Casimir bounds for Cu₄Cr as an open chain of 5

Sites 1, 2, 4, 5 are Cu²⁺ (s = 1/2); site 3 is Cr³⁺ (s = 3/2). H = Σ J Sᵢ·Sⱼ over 4 bonds (model values, cm⁻¹):
J = 60 on 1–2, 4–5
J = 20 on 2–3, 3–4
Bound E₀, the lowest of its 64 energies, by splitting H into solvable pieces.

Bounds are rounded outwards (lower ones down, upper ones up). Gaps, the slack and its shares come from the printed numbers.

If H is a sum of pieces, E₀ is at least the sum of their lowest eigenvalues. S(A) sums the spins on the sites A, so S(A)² = Σ s(s+1) + 2Σ Sᵢ·Sⱼ. Two such spins of sizes a and b, coupled to c (written a ⊗ b → c), have S(A)·S(B) = [c(c+1) − a(a+1) − b(b+1)]/2. Images are under (1 5)(2 4).

Minimizing each bond, E₀ ≥ −2×60×(1/2)×(1/2 + 1) − 2×20×(1/2)×(3/2 + 1) = −140. That would need S₂·S(1,3) = −0.75 − 1.25 = −2, below its minimum −1.5.

A star is a site with some of its neighbours. A linear program shares the couplings among stars:
  20 S₂·S(1,3) ≥ −20×(1/2)×(2 + 1) = −30; likewise S₄·S(3,5)
  40 S₁·S₂ ≥ −40×(1/2)×(1/2 + 1) = −30; likewise S₄·S₅
Pairs in several pieces get their full J: 40 + 20 = 60 on 1–2 (and pairs equivalent by symmetry). So E₀ ≥ −2×30 − 2×30 = −120.

Any state's mean energy bounds E₀ from above. A collinear state with 2, 4 down satisfies every bond and gives −4×15 = −60. In a coupled state Sᵢ acts as gᵢS(A) (projection theorem), with g = 1 at first. Joining A to B adds the energy K times the product S(A)·S(B), where K = Σ J gᵢgⱼ over the bonds between them:
  S₄ with S₅, 1/2 ⊗ 1/2 → 0: product (0 − 0.75 − 0.75)/2 = −0.75, K = 60, energy −45.
  S₁ with S₂, 1/2 ⊗ 1/2 → 0: product (0 − 0.75 − 0.75)/2 = −0.75, K = 60, energy −45.
So E₀ ≤ −2×45 = −90, with S = 3/2 carried by S₃.

method | certified E₀ | relative gap to −103.0834
4 bonds | ≥ −140.00 | 36%
+ 3 stars | ≥ −120.00 | 16%
+ mixtures of S(A)², S(B)², S(A)·S(B) (<0.1 s) | ≥ −120.00 | 16%
SDP, ⟨O†O⟩ ≥ 0 for O linear in the spins (6 moments, <0.1 s) | ≥ −157.09 | 52%
SDP, O quadratic (19 moments, <0.1 s) | ≥ −103.0856 | 0.0021%
collinear | ≤ −60.00 | 42%
coupled | ≤ −90.00 | 13%
diagonalization (blocks ≤ 6, <0.1 s) | −103.0835 to −103.0834 | 0

Uncertified ⟨Sᵢ·Sⱼ⟩, averaged over images, in the ground state (coupled state in brackets): −0.65 (−0.75) on 1–2, −0.63 (0.00) on 2–3. The last split's slack, −103.0834 + 120 = 16.9166, divides among its pieces by how far their means in that state (from unrounded correlations) exceed their minima:
piece | mean | minimum | share with images
20 S₂·S(1,3) | −25.6 | −30 | 52%
40 S₁·S₂ | −25.94 | −30 | 48%

Diagonalization finds S = 3/2 for the ground state. It puts other total spins, led by 1/2, above −64.06, so at least 39.0234 cm⁻¹ higher.